The curvature of the energy in N for hard-core bosons on a graph of five sites and five bonds

The bonds ⟨ij⟩ are 1–2, 2–3, 2–4, 2–5, 4–5. N bosons, at most one to a site, have H = Σ [V nᵢnⱼ − t(bᵢ†bⱼ + bⱼ†bᵢ)]. With E(N) the lowest eigenvalue, is G = E(N + 1) + E(N − 1) − 2E(N) positive?
  (a) N = 2; t = 1; V = 1
  (b) N = 2; t = 2 on 2–4, 2–5 and 1 elsewhere; V = 4 on 4–5, 6 on 1–2, 2–3 and 8 elsewhere

Bounds are rounded outwards (lower ones down, upper ones up). Percentages come from the rounded numbers as printed.

(a) Take N = 1. No off-diagonal element is positive, so by Perron–Frobenius some ground state is nonnegative and has every symmetry. Up to the site permutations (1 3) and (4 5), the amplitudes (with their weights) are ψ₁ on 10000 (2), ψ₂ on 01000 (1), ψ₃ on 00010 (2). The weight w counts the configurations that share an amplitude. H is symmetric for the squared norm Σ wψ², and ⟨H⟩ = Σ wψ(Hψ)/Σ wψ². On the amplitudes, H acts as
  (Hψ)₁ = −ψ₂
  (Hψ)₂ = −2ψ₁ − 2ψ₃
  (Hψ)₃ = −ψ₂ − ψ₃
For any positive ψ, the lowest level is a weighted average of the entry-by-entry ratios Hψ/ψ, as the overlap of ψ with that nonnegative ground state shows. So the least ratio is a lower bound (Barta), while ⟨H⟩ is an upper bound. ψ = (15, 35, 26) gives Hψ = (−35, −82, −61), with ratios of about −2.33, −2.34, −2.35. The least gives E(1) ≥ −61/26 ≥ −2.3462, and ⟨H⟩ = (−1050 − 2870 − 3172)/(450 + 1225 + 1352) = −2364/1009 ≤ −2.3429.

Take N = 2. The amplitudes (with their weights) are ψ₁ on 11000 (2), ψ₂ on 10100 (1), ψ₃ on 10010 (4), ψ₄ on 01010 (2), ψ₅ on 00011 (1). Now
  (Hψ)₁ = ψ₁ − ψ₂ − 2ψ₃
  (Hψ)₂ = −2ψ₁
  (Hψ)₃ = −ψ₁ − ψ₃ − ψ₄
  (Hψ)₄ = −2ψ₃ − ψ₅
  (Hψ)₅ = −2ψ₄ + ψ₅
ψ = (28, 22, 40, 38, 21) gives Hψ = (−74, −56, −106, −101, −55), with ratios of about −2.64, −2.55, −2.65, −2.66, −2.62. The least gives E(2) ≥ −101/38 ≥ −2.6579, and ⟨H⟩ = (−4144 − 1232 − 16960 − 7676 − 1155)/(1568 + 484 + 6400 + 2888 + 441) = −3463/1309 ≤ −2.6455.

Take N = 3. The amplitudes (with their weights) are ψ₁ on 11100 (1), ψ₂ on 11010 (4), ψ₃ on 10110 (2), ψ₄ on 10011 (2), ψ₅ on 01011 (1). Now
  (Hψ)₁ = 2ψ₁ − 2ψ₃
  (Hψ)₂ = ψ₂ − ψ₃ − ψ₄
  (Hψ)₃ = −ψ₁ − 2ψ₂ − ψ₃
  (Hψ)₄ = −2ψ₂ + ψ₄ − ψ₅
  (Hψ)₅ = −2ψ₄ + 3ψ₅
ψ = (18, 15, 38, 11, 5) gives Hψ = (−40, −34, −86, −24, −7), with ratios of about −2.22, −2.27, −2.26, −2.18, −1.4. The least gives E(3) ≥ −34/15 ≥ −2.2667, and ⟨H⟩ = (−720 − 2040 − 6536 − 528 − 35)/(324 + 900 + 2888 + 242 + 25) = −9859/4379 ≤ −2.2514.

Hence G ≥ −2.2667 − 2.3462 − 2·(−2.6455) = 0.6781 and G ≤ −2.2514 − 2.3429 − 2·(−2.6579) = 0.7215, a range of 6.2% of the uncertified numerical value 0.696. So G > 0, and at any chemical potential μ strictly between −0.2993 and 0.3788, E − μN is lower at N = 2 than at 1 or 3.

(b) Take N = 1. Up to the site permutations (1 3) and (4 5), the amplitudes (with their weights) are ψ₁ on 10000 (2), ψ₂ on 01000 (1), ψ₃ on 00010 (2). Now
  (Hψ)₁ = −ψ₂
  (Hψ)₂ = −2ψ₁ − 4ψ₃
  (Hψ)₃ = −2ψ₂ − ψ₃
ψ = (6, 21, 16) gives Hψ = (−21, −76, −58), with ratios of about −3.5, −3.62, −3.625. The least gives E(1) ≥ −29/8 = −3.625, and ⟨H⟩ = (−252 − 1596 − 1856)/(72 + 441 + 512) = −3704/1025 ≤ −3.6136.

Take N = 2. The amplitudes (with their weights) are ψ₁ on 11000 (2), ψ₂ on 10100 (1), ψ₃ on 10010 (4), ψ₄ on 01010 (2), ψ₅ on 00011 (1). Now
  (Hψ)₁ = 6ψ₁ − ψ₂ − 4ψ₃
  (Hψ)₂ = −2ψ₁
  (Hψ)₃ = −2ψ₁ − ψ₃ − ψ₄
  (Hψ)₄ = −2ψ₃ + 7ψ₄ − 2ψ₅
  (Hψ)₅ = −4ψ₄ + 4ψ₅
ψ = (13, 12, 24, 6, 4) gives Hψ = (−30, −26, −56, −14, −8), with ratios of about −2.31, −2.17, −2.33, −2.33, −2. The least gives E(2) ≥ −7/3 ≥ −2.3334, and ⟨H⟩ = (−780 − 312 − 5376 − 168 − 32)/(338 + 144 + 2304 + 72 + 16) = −3334/1437 ≤ −2.3201.

Take N = 3. The amplitudes (with their weights) are ψ₁ on 11100 (1), ψ₂ on 11010 (4), ψ₃ on 10110 (2), ψ₄ on 10011 (2), ψ₅ on 01011 (1). Now
  (Hψ)₁ = 12ψ₁ − 4ψ₃
  (Hψ)₂ = 13ψ₂ − ψ₃ − 2ψ₄
  (Hψ)₃ = −2ψ₁ − 2ψ₂ − ψ₃
  (Hψ)₄ = −4ψ₂ + 4ψ₄ − ψ₅
  (Hψ)₅ = −2ψ₄ + 20ψ₅
ψ = (7, 2, 24, 2, 1) gives Hψ = (−12, −2, −42, −1, 16), with ratios of about −1.71, −1, −1.75, −0.5, 16. The least gives E(3) ≥ −7/4 = −1.75, and ⟨H⟩ = (−84 − 16 − 2016 − 4 + 16)/(49 + 16 + 1152 + 8 + 1) = −1052/613 ≤ −1.7161.

Hence G ≥ −1.75 − 3.625 − 2·(−2.3201) = −0.7348 and G ≤ −1.7161 − 3.6136 − 2·(−2.3334) = −0.6629, a range of 10% of the numerical value −0.705. So G < 0, and N = 2 minimizes E − μN at no chemical potential μ.